Rydberg blockade on a 27-site patch of the kagome lattice, at detuning Δ = 1

27 atoms sit on a triangular grid of spacing 1 (dots are empty):
 .   .   1   2   3   4   .   .
   .   .   5   .   6   .   .
 .   7   8   9  10  11  12   .
   .  13   .  14   .  15   .
16  17  18  19  20  21  22  23
  24   .  25   .  26   .  27
A radius of 2.3 blockades 123 pairs. No such pair may be doubly excited. In units of half the Rabi frequency, H = −Σ σˣᵢ − Δk on the allowed configurations, where k counts excited atoms and Δ = 1. Bound the lowest energy E₀.

Bounds, including those on Hψ/ψ, ⟨k⟩ and the cliques' levels, are rounded outwards (lower ones down, upper ones up). Widths come from the printed bounds.

Keeping the blockade only inside the cliques {1,2,3,5,9}, {4,6,10,11,12}, {7,8}, {13,16,17,18,24}, {14,19,20,25,26}, {15,21,22,23,27} enlarges the space, which can only lower the energy. Each clique is then a superatom whose drive grows as √size, with lowest level −(1 + √(1 + 4×5))/2 > −2.792 and −(1 + √(1 + 4×2))/2 = −2, so E₀ ≥ −5×2.792 − 2 = −15.96.

Off-diagonal elements are ≤ 0, so E₀ ≥ min Hψ/ψ for any ψ > 0 (Barta). The N(k) configurations with k excitations leave at most F(k) atoms free to be excited. Take ψ = 0.6ᵏ. Then Hψ/ψ (last column) is lowest for an excited set that leaves the most free:
k | N | such a set | its free atoms | F | −k/0.6 − k − 0.6F ≥
0 | 1 | {} | {1…27} | 27 | −16.2
1 | 27 | {16} | {1…6,8…12,14,15,19…23,25,26,27} | 21 | −15.27
2 | 228 | {7,24} | {2,3,4,6,10,11,12,14,15,19…23,26,27} | 16 | −14.94
3 | 727 | {2,7,24} | {11,12,14,15,19…23,26,27} | 11 | −14.6
4 | 822 | {2,7,19,24} | {11,12,15,22,23,27} | 6 | −14.27
5 | 284 | {2,7,12,24,27} | {14,19,20} | 3 | −15.14
6 | 12 | {2,7,11,19,23,24} | {} | 0 | −16
So this ψ gives E₀ ≥ −16.20. From above, ψ = 0.55ᵏ weights the rows by N×0.3025ᵏ ≈ 1, 8.17, 20.9, 20.1, 6.88, 0.719, 0.00919. The unrounded weights give ⟨k⟩ ≥ 2.4486, so E₀ ≤ −(1 + 2/0.55)⟨k⟩ ≤ −11.35.

Now let ψ be any function of k. Barta gives E₀ ≥ −14.72 if every ratio r(k) = ψ(k+1)/ψ(k) has F(k)r(k) ≤ 14.72 − k − k/r(k−1). Rounding each down:
  r(0) = 14.72/27 → 0.545
  r(1) = (14.72 − 1 − 1/0.545)/21 → 0.565
  r(2) = (14.72 − 2 − 2/0.565)/16 → 0.573
  r(3) = (14.72 − 3 − 3/0.573)/11 → 0.589
  r(4) = (14.72 − 4 − 4/0.589)/6 → 0.654
  r(5) = (14.72 − 5 − 5/0.654)/3 → 0.691
and finally 14.72 − 6 − 6/0.691 ≈ 0.037 ≥ 0. This is a tridiagonal eigenproblem with squared off-diagonals (k+1)F(k) = 27, 42, 48, 44, 30, 18. Rayleigh's upper bound replaces F(k) by its mean (k+1)N(k+1)/N(k), giving 27, 2²×228/27 ≈ 33.8, 3²×727/228 ≈ 28.7, 4²×822/727 ≈ 18.1, 5²×284/822 ≈ 8.64, 6²×12/284 ≈ 1.52.

Or each excited atom brings its own factor:
atoms | neighbours | factor | true occupation ≈
16, 23 | 16: {7,13,17,18,24} | 0.75 | 0.21
24, 27 | 24: {13,16,17,18,25} | 0.75 | 0.28
1, 4 | 1: {2,3,5,7,8,9} | 0.64 | 0.17
2, 3 | 2: {1,3,4,5,6,8,9,10} | 0.65 | 0.11
7, 12 | 7: {1,5,8,9,13,16,17,18} | 0.7 | 0.17
17, 22 | 17: {7,8,13,16,18,19,24,25} | 0.41 | 0.04
25, 26 | 25: {13,14,17,18,19,20,24,26} | 0.57 | 0.10
5, 6 | 5: {1,2,3,6…10,13,14} | 0.38 | 0.06
8, 11 | 8: {1,2,5,7,9,10,13,14,17,18,19} | 0.64 | 0.08
13, 15 | 13: {5,7,8,9,14,16,17,18,19,24,25} | 0.38 | 0.02
18, 21 | 18: {7,8,9,13,14,16,17,19,20,24,25} | 0.38 | 0.02
19, 20 | 19: {8,9,10,13,14,17,18,20,21,25,26} | 0.57 | 0.13
9, 10 | 9: {1,2,3,5,6,7,8,10,11,13,14,18,19,20} | 0.38 | 0.02
14 | 14: {5,6,8,9,10,11,13,15,18,19,20,21,25,26} | 0.53 | 0.06
Of the 2101 configurations, none is worse than the first of these three:
  {2,7,11,19,24,27} excited, none free: −6 − 1/0.65 − 1/0.7 − 1/0.64 − 1/0.57 − 2/0.75 ≥ −14.951
  {2,7,11,23,24,26} excited, none free: −6 − 1/0.65 − 1/0.7 − 1/0.64 − 2/0.75 − 1/0.57 ≥ −14.951
  {2,7,11,19,23,24} excited, none free: −6 − 1/0.65 − 1/0.7 − 1/0.64 − 1/0.57 − 2/0.75 ≥ −14.951
So E₀ ≥ −14.951, against −16.20 with one factor.

Barta's and Rayleigh's bounds, each optimized separately, with parameters counted after symmetry and widths relative to the 5.957 that driving provably gains below −6:
  ψ(k), from the two tridiagonal eigenvalues (6 parameters): [−14.7123, −11.4437], 55%
  a factor per excited atom (14 parameters, 0.1 s): [−14.9304, −11.7973], 53%
  × a function of k (19 parameters, 0.1 s): [−13.6639, −11.8347], 31%
  × a factor per free atom (33 parameters, 0.3 s): [−12.4531, −11.9398], 8.6%
  × pair factors at distance 2 in the blockade graph (102 parameters, 4 s): [−12.1937, −11.9473], 4.1%
  eigenvector (all 2101 configurations): [−11.9571, −11.9570]

Eigenvectors also give E₀ ≥ −11.276 at Δ = 0.75 and −12.7096 at 1.25. By concavity in Δ, the ground state's ⟨k⟩ lies between 4(11.957 − 11.276) = 2.724 and 4(12.7096 − 11.957) = 3.0104.